Boundary terms in a cluster bound for the extended Hubbard model on the star lattice at n = 1

Spin-½ electrons move on an infinite two-dimensional lattice with sites A, B, C, D, E and F in each cell. Each cell's bonds, with the far end's cell offset in brackets, are of two types:
  α (in triangles): A–B, A–C, B–C, D–E, D–F, E–F, with t = 1
  β (between triangles): A–D, E–B(1,0), F–C(0,1), with t = 1.5
Each site has three bonds.

  H = Σ_bonds [−t T_ij + V q_i q_j] + Σ_sites (U/2) q_i²,

with T_ij = Σ_σ (c†_iσ c_jσ + h.c.) and q_i = n_i − 1. Here V = 1 and U = 6. There is n = 1 electron per site, and e is the ground-state energy per site.

Take the cluster A00 B00 C00 D00, with sites numbered 1 to 4 in that order. Sites are named by position, so B10 is site B of cell (1,0). Which equalities between the means of equivalent operators raise its lower bound on e most, once the weights of H's own terms are optimized?

Bounds are rounded outwards (lower ones down, upper ones up). Gaps and percentages come from the printed numbers.

Averaging a ground state over the lattice's symmetries keeps its energy and gives equivalent terms equal means. All sites are equivalent. So if a cluster operator h has the same total coefficient, for each type of term, as one cell of H − μ Σ q_i, then 6e = ⟨h⟩, which is at least the lowest level λ of h over all sectors of particle number and Sᶻ. Each bound has its own best μ, and a cluster's means refer to a mixture of the lowest states of h with the right density. The cluster has the bonds α 12 13 23, β 14. Equal weights give
  h = −2(T_12 + T_13 + T_23) − 4.5 T_14 + 4.5(q_1² + q_2² + q_3² + q_4²) + 2(q_1 q_2 + q_1 q_3 + q_2 q_3) + 3 q_1 q_4 − μ[1.5(q_1 + q_2 + q_3 + q_4)],
and e ≥ −1.5116 at μ ≈ 0.00. The largest sector has 36 states. Some of the means that should agree are (uncertified)
  q_1² 0.363, q_2² 0.199, q_4² 0.348;
  T_12 0.372, T_23 1.478;
  q_1 q_2 −0.022, q_2 q_3 −0.164;
  q_1 0.004, q_2 −0.031, q_4 0.057.
The optimized weights, at μ = −0.09, round to
  h = −5.39(T_12 + T_13)/2 − 0.61 T_23 − 4.5 T_14 + 14.05 q_1² + 0.79(q_2² + q_3²)/2 + 3.16 q_4² + 6.4(q_1 q_2 + q_1 q_3)/2 − 0.4 q_2 q_3 + 3 q_1 q_4 + 0.4 q_1 − 0.82(q_2 + q_3)/2 + 0.96 q_4.
With 0, 1, 2, … electrons the lowest levels are about 26.46, 1.67, −5.96, −6.600, −6.597, −6.49, −6.587, 1.97, 27.54. The proved minimum gives e ≥ −6.5999/6 ≥ −1.1000. A separate certificate, not shown, has less rounded coefficients, and its own minimum over all particle numbers gives −1.0993.

Upper bounds come from trial states. Uncorrelated sites, filled at random so as to minimize just the on-site terms, have energy 0. A Hartree–Fock state (local spins up to 0.36, hardly any net spin) gives e ≤ −0.6994. Separate strips holding 8/9 of the bonds, in matrix-product states of bond dimension 120, give e ≤ −0.8643. A gap is the distance from a lower bound to −0.8643, relative to the energy 0.8643 gained over the uncorrelated sites.

If operators O₁ and O₂ are equivalent in the lattice, a multiple of O₁ − O₂ may be added to h, and the best one forces ⟨O₁⟩ = ⟨O₂⟩. Below, operators are averaged over the permutations generated by (2 3). We write S_i for the spin at i, P_ij = c†_i↑ c†_i↓ c_j↓ c_j↑ + h.c., Y_ij = Σ_σ (c†_iσ c_jσ + h.c.)(n_i,−σ − n_j,−σ)² and S_ij = ½ c†_i σ c_j + h.c. (σ being the Pauli matrices). For the five types of operator whose means disagree most, among simple ones on up to three orbitals, imposing just the most violated relation gives
  Y_23 − Y_12, with mean 0.095: e ≥ −1.0976;
  S_2·S_13 − S_1·S_23, with mean 0.082: e ≥ −1.0880;
  q_2² q_3² − q_1² q_2², with mean 0.053: e ≥ −1.0968;
  q_1 T_23 − q_2 T_13, with mean 0.031: e ≥ −1.0970;
  q_2 q_3² − q_1 q_2², with mean 0.028: e ≥ −1.0978.
Each step below makes such trials and keeps the best, reoptimizing all coefficients. An arrow is a translation, and ~ another symmetry.
step | O₁ | O₂ | their sites | ⟨O₁⟩, ⟨O₂⟩ before | both after | lower bound | its rise as a share of the starting gap
1 | S_2·S_13 | S_1·S_23 | B00 A00 C00 ~ A00 B00 C00 | −0.085, −0.167 | −0.106 | −1.0880 | 4.8%
2 | S_2·S_3 | S_1·S_2 | B00 C00 ~ A00 B00 | −0.033, −0.113 | −0.102 | −1.0841 | 1.7%
3 | q_2² q_3² | q_1² q_2² | B00 C00 ~ A00 B00 | 0.122, 0.094 | 0.093 | −1.0817 | 1.0%
4 | q_1 T_23 | q_2 T_13 | A00 B00 C00 ~ B00 A00 C00 | −0.087, −0.102 | −0.093 | −1.0813 | 0.2%
5 | q_4 q_1² | q_1 q_4² | D00 A00 ~ A00 D00 | 0.006, −0.002 | 0.002 | −1.0809 | 0.2%
6 | q_2 S_1·S_3 | q_1 S_2·S_3 | B00 A00 C00 ~ A00 B00 C00 | 0.017, 0.013 | 0.015 | −1.0807 | 0.1%
7 | Y_23 | Y_12 | B00 C00 ~ A00 B00 | 0.485, 0.466 | 0.466 | −1.0806 | 0.04%
8 | P_12 | P_23 | A00 B00 ~ B00 C00 | 0.048, 0.044 | 0.048 | −1.0805 | 0.04%

Optimizing the weights of H's terms imposes 6 relations and gives −1.0993. Whole families, with X_ij = Σ_σ (c†_iσ c_jσ + h.c.)(n_i,−σ − ½) and R_kij = c†_k↑ c†_k↓ (c_i↓ c_j↑ + c_j↓ c_i↑) + h.c., add to that:
family | more relations | lower bound | share of that gap closed
+ S_k·S_ij | 1 | −1.0880 | 4.8%
+ q_k S_i·S_j | 1 | −1.0957 | 1.5%
+ q_i² q_j² | 1 | −1.0968 | 1.1%
+ q_k T_ij | 1 | −1.0970 | 1.0%
+ X_ij | 3 | −1.0974 | 0.8%
+ q_i q_j² | 3 | −1.0974 | 0.8%
+ Y_ij | 1 | −1.0976 | 0.7%
+ P_ij | 1 | −1.0981 | 0.5%
+ q_k² S_i·S_j | 1 | −1.0989 | 0.2%
+ S_i·S_j | 1 | −1.0990 | 0.1%
+ R_kij | 1 | −1.0991 | 0.1%
+ the families on up to two orbitals together | 10 | −1.0914 | 3.4%
+ the families on up to three orbitals together | 16 | −1.0800 | 8.2%
The first eight families' largest mismatches at the optimized weights are S_2·S_13 −0.085 against S_1·S_23 −0.167; q_2 S_1·S_3 0.023 against q_1 S_2·S_3 0.008; q_2² q_3² 0.140 against q_1² q_2² 0.087; q_1 T_23 −0.081 against q_2 T_13 −0.112; X_21 0.027 against X_23 0.005; q_2 q_3² 0.022 against q_1 q_2² −0.006; Y_23 0.567 against Y_12 0.472; P_23 0.068 against P_12 0.050.
The family q_k² T_ij, with one relation, gains next to nothing alone and has no row. The last row took 0.2 s from a warm start, and the eight chosen relations reach 97% of its gain over their starting point.

The gap 0.2157 of the best bound splits among the terms of H by the difference of their uncertified means:
term | coefficient per site | mean in the bound | in the best trial state | part of the gap
q_i² | 3 | 0.26670 | 0.22024 | −0.139
T_ij on α bonds | −1 | 0.69704 | 0.34077 | 0.356
q_i q_j on α bonds | 1 | −0.06171 | −0.02273 | 0.039
T_ij on β bonds | −0.75 | 1.39249 | 1.44055 | −0.036
q_i q_j on β bonds | 0.5 | −0.15375 | −0.16233 | −0.004

Result: −1.0800 ≤ e ≤ −0.8643, a gap of 25%. The lower bound comes from adding the families on up to three orbitals together, by a separate certificate that is not shown. The best mean-field energy found, −0.6994, is too high by 0.1649 to 0.3806.